H₅⁴⁺ as an irregular planar cluster: a lower bound from the local energy of a combination of Slater functions

An electron moves around these fixed nuclei, with positions (x, y, z) in bohr:
  1: charge 1 at (−3.5, −0.6, 0)
  2: charge 1 at (−0.4, −1.3, 0)
  3: charge 1 at (−0.9, 1.9, 0)
  4: charge 1 at (2, 1.6, 0)
  5: charge 1 at (2.7, −1.6, 0)
E is the ground-state energy. In atomic units, without the constant repulsion between the nuclei, H = −∇²/2 + V, where V is the sum over the nuclei of −(charge)/(distance from the nucleus). Write Δ for ∇².
A variational calculation with many Gaussians gives E ≈ −1.8151 (computed). The task is to prove a lower bound without a basis set.

Terms that are alike share a coefficient, and are written as sums:
  Σ is over all the nuclei
  Σ_C is over nucleus 3
  Σ_D is over nucleus 4
  Σ_F is over nucleus 5
  Σ_K is over the pair (3, 4), 2.9 apart
  Σ_N is over the pair (2, 3), 3.2 apart
  Σ_O is over the pair (4, 5), 3.3 apart
  Σ_P is over the pair (1, 3), 3.6 apart
Inside a sum, a is the electron's distance from the first nucleus and b from the second. So |∇a| = 1 and Δa = 2/a, and c = ∇a·∇b is the cosine of the angle between the directions to the two nuclei. Also r² = x² + y² + z².

For a positive function P, which may have cusps but no kink across a surface, the local energy of φ = P is
  W = Hφ/φ = V − ΔP/(2P).
For any state ψ, integration by parts gives ⟨ψ|H − W|ψ⟩ = ∫|∇ψ − ψ∇φ/φ|²/2 ≥ 0, so E ≥ inf W (Barta's inequality). If P is a linear combination of fixed functions, W ≥ a given bound is one linear constraint on the coefficients for each point, so the best bound comes from linear programs, and needs no integrals. Only a few constraints are active. Adding a multiple of f to P changes W at the rate ((V − W)f − Δf/2)/P. The sum of these rates, weighted by the active constraints' Lagrange multipliers, is the rate at which the best bound starts to change, so it gives the coefficient's sign. The exception is an f that outgrows P far away, as a negative coefficient would then make P negative. Limits are for ε → 0⁺. Where W diverges, the constraint is that its leading coefficient is not negative, and the rates are those of that coefficient. The rates use the printed coefficients. Multipliers and optimized values are only computed. The multipliers add up to 1, apart from those where W diverges, and negligible ones are left out. “Proved” means that P > 0 and W ≥ the bound were verified for all configurations by interval arithmetic on boxes, with 1/r as a coordinate far away, and with each pole bounded through its coefficient. Proved bounds are rounded down, and the gaps and their percentages come from the bounds and E as printed.

Far away, W tends to −k²/2 if P falls off as exp(−kr), so the bound can only approach E if k ≤ √(−2E) ≈ 1.91. Start with equal orbitals on all the nuclei, P = Σ(exp(−1.6a)). At a nucleus, W has a pole with coefficient 1.6/P minus the charge. For one nucleus of each kind:
  nucleus 1: P ≈ 1.009, coefficient 0.586
  nucleus 2: P ≈ 1.021, coefficient 0.567
  nucleus 3: P ≈ 1.018, coefficient 0.572
  nucleus 4: P ≈ 1.017, coefficient 0.573
  nucleus 5: P ≈ 1.013, coefficient 0.579
No pole is negative, and E ≥ −2.6 is proved, which leaves a gap of 0.78 to the computed E. W is lowest at (0.4, 0.4, 0), 1.9 from nucleus 2, which is constraint (1).

Each new term comes from a scan of simple ones, with exponents and constants sized from the variational calculation. Every candidate in turn is added, with all the coefficients roughly optimized, and is set aside if that fails or makes them very large. One of the rest is picked by how close its bound comes to the computed E, with a penalty for a long formula. The other candidates shown are sampled afterwards, favouring those that gain, but leaving out any that beat it or nearly tie. Pairs of the candidates shown are tried too, though some may be skipped. A pair is kept only if it looks clearly better than those tried that include the term picked and have no tiny coefficient. The search also tries dropping a term that it added earlier. These tries are reported only when they are adopted.

Round 1. About 220 candidates are tried for a term βf, including these:
  f = Σ_C(a exp(−3a)), Δf = Σ_C((2/a − 12 + 9a) exp(−3a)).
  f = Σ_O(a² exp(−1.6b)), Δf = Σ_O((6 − 3.2a²/b + 2.56a² − 6.4ac) exp(−1.6b)). It outgrows P far away, so β ≥ 0.
  f = Σ_C(exp(−1.6a)/(5 + a)), Δf = Σ_C((−3.2/(a(5 + a)) + 2.56/(5 + a) − 2/(a(5 + a)²) + 3.2/(5 + a)² + 2/(5 + a)³) exp(−1.6a)).
  f = exp(−1.6√(5 + r²)), Δf = (2.56r²/(5 + r²) + 1.6r²/((5 + r²)√(5 + r²)) − 4.8/√(5 + r²)) exp(−1.6√(5 + r²)).
  f = Σ_O(ab exp(−1.5a − 1.5b)), Δf = Σ_O((2a/b + 2b/a − 6a − 6b + 2c + 4.5ab − 3ac − 3bc + 4.5abc) exp(−1.5a − 1.5b)).
With all the coefficients optimized again:
  f | rate at (1) | best β | bound
  Σ_C(a exp(−3a)) | −0.046 | −1.5 | −2.55
  Σ_O(a² exp(−1.6b)) | −0.15 | no gain (meaning under about 1% of what is left to gain)
  Σ_C(exp(−1.6a)/(5 + a)) | −0.0073 | −3.6 | −2.56
  exp(−1.6√(5 + r²)) | 0.25 | 29 | −2.19
  Σ_O(ab exp(−1.5a − 1.5b)) | 0.0024 | no gain
Keep exp(−1.6√(5 + r²)), so that P = Σ(exp(−1.6a)) + β exp(−1.6√(5 + r²)).
With β = 28, E ≥ −2.2 is proved, which leaves a gap of 0.38.

Round 2. About 210 candidates are tried for a term γf, including these:
  f = exp(−3√(5 + r²)), Δf = (9r²/(5 + r²) + 3r²/((5 + r²)√(5 + r²)) − 9/√(5 + r²)) exp(−3√(5 + r²)).
  f = z² exp(−3√(5 + r²)), Δf = (2 + 9r²z²/(5 + r²) + 3r²z²/((5 + r²)√(5 + r²)) − 21z²/√(5 + r²)) exp(−3√(5 + r²)).
  f = Σ_N(exp(−1.28a − 0.32b)), Δf = Σ_N((−2.56/a − 0.64/b + 0.1024(17 + 8c)) exp(−1.28a − 0.32b)).
  f = Σ_F(a exp(−4a)), Δf = Σ_F((2/a − 16 + 16a) exp(−4a)).
  f = Σ_C(a² exp(−1.6a)), Δf = Σ_C((6 − 9.6a + 2.56a²) exp(−1.6a)). It outgrows P far away, so γ ≥ 0.
  f = Σ_K(a exp(−1.6b)), Δf = Σ_K((2/a − 3.2a/b + 2.56a − 3.2c) exp(−1.6b)). It outgrows P far away, so γ ≥ 0.
With all the coefficients optimized again:
  f | best γ | bound
  exp(−3√(5 + r²)) | −350 | −2.13
  z² exp(−3√(5 + r²)) | −190 | −2.16
  Σ_N(exp(−1.28a − 0.32b)) | 0.83 | −2.19
  Σ_F(a exp(−4a)) | −1.3 | −2.17
  Σ_C(a² exp(−1.6a)) | no gain
  Σ_K(a exp(−1.6b)) | no gain
Keep exp(−3√(5 + r²)), so that P = Σ(exp(−1.6a)) + β exp(−1.6√(5 + r²)) + γ exp(−3√(5 + r²)).
With γ = −350 and β = 34, E ≥ −2.14 is proved, which leaves a gap of 0.32.
At the optimum, the active constraints are:
  (1) (2.7, 0, 0), 1.6 from nucleus 5: multiplier 0.75
  (2) (−0.24, −0.74, 0), 0.58 from nucleus 2: multiplier 0.25

Round 3. About 210 candidates are tried for a term δf, including these:
  f = z² exp(−1.6√(5 + r²))/(5 + r²), Δf = (2/(5 + r²) − 11.2z²/((5 + r²)√(5 + r²)) − 14z²/(5 + r²)² + 2.56r²z²/(5 + r²)² + 8r²z²/((5 + r²)²√(5 + r²)) + 8r²z²/(5 + r²)³) exp(−1.6√(5 + r²)).
  f = Σ_D(a exp(−1.6a)), Δf = Σ_D((2/a − 6.4 + 2.56a) exp(−1.6a)). It outgrows P far away, so δ ≥ 0.
  f = Σ_C(a exp(−1.6a)), Δf = Σ_C((2/a − 6.4 + 2.56a) exp(−1.6a)). It outgrows P far away, so δ ≥ 0.
  f = Σ_P(a exp(−1.6b)), Δf = Σ_P((2/a − 3.2a/b + 2.56a − 3.2c) exp(−1.6b)). It outgrows P far away, so δ ≥ 0.
  f = Σ_D(a² exp(−4a)), Δf = Σ_D((6 − 24a + 16a²) exp(−4a)).
  f = Σ_O(exp(−1.28a − 0.32b)), Δf = Σ_O((−2.56/a − 0.64/b + 0.1024(17 + 8c)) exp(−1.28a − 0.32b)).
With all the coefficients optimized again:
  f | rates at (1), (2) | weighted sum | best δ | bound
  z² exp(−1.6√(5 + r²))/(5 + r²) | −0.0011, −0.0045 | −0.0020 | −36 | −2.07
  Σ_D(a exp(−1.6a)) | 0.19, −0.026 | 0.14 | 0.29 | −2.11
  Σ_C(a exp(−1.6a)) | −0.0076, −0.044 | −0.017 | no gain
  Σ_P(a exp(−1.6b)) | −0.017, −0.071 | −0.031 | no gain
  Σ_D(a² exp(−4a)) | −0.020, −0.00015 | −0.015 | −0.61 | −2.12
  Σ_O(exp(−1.28a − 0.32b)) | 0.16, −0.0095 | 0.12 | 0.19 | −2.11
Keep z² exp(−1.6√(5 + r²))/(5 + r²), so that P = Σ(exp(−1.6a)) + β exp(−1.6√(5 + r²)) + γ exp(−3√(5 + r²)) + δz² exp(−1.6√(5 + r²))/(5 + r²).
With δ = −36, γ = −530 and β = 42, E ≥ −2.08 is proved, which leaves a gap of 0.26.

Round 4. So far k = 1.6. Try other values in P = Σ(exp(−ka)) + β exp(−k√(5 + r²)) + γ exp(−3√(5 + r²)) + δz² exp(−k√(5 + r²))/(5 + r²), optimizing the coefficients for each:
  k = 1.3: −2.009
  k = 1.5: −2.034
  k = 1.6: −2.072
  k = 1.7: −2.125
  k = 1.9: −2.274
Keep k = 1.3, so that P = Σ(exp(−1.3a)) + β exp(−1.3√(5 + r²)) + γ exp(−3√(5 + r²)) + δz² exp(−1.3√(5 + r²))/(5 + r²).
With δ = −6.7, γ = −100 and β = 6.4, E ≥ −2.012 is proved, which leaves a gap of 0.20.

So far, P = Σ(exp(−1.3a)) + 6.4 exp(−1.3√(5 + r²)) − 100 exp(−3√(5 + r²)) − 6.7z² exp(−1.3√(5 + r²))/(5 + r²)
gives E ≥ −2.012. The gap is 11% of the binding energy, −E.

The search went further. Those steps are left out, as each gained little or was not proved, but they did lead to a better bound. The best one proved is E ≥ −1.995, which leaves a gap of 0.18, and comes from
  P = Σ(exp(−1.3a)) + 8.2 exp(−1.3√(5 + r²)) − 140 exp(−3√(5 + r²)) − 8.6z² exp(−1.3√(5 + r²))/(5 + r²) + 0.3 Σ_N(exp(−1.04a − 0.26b)).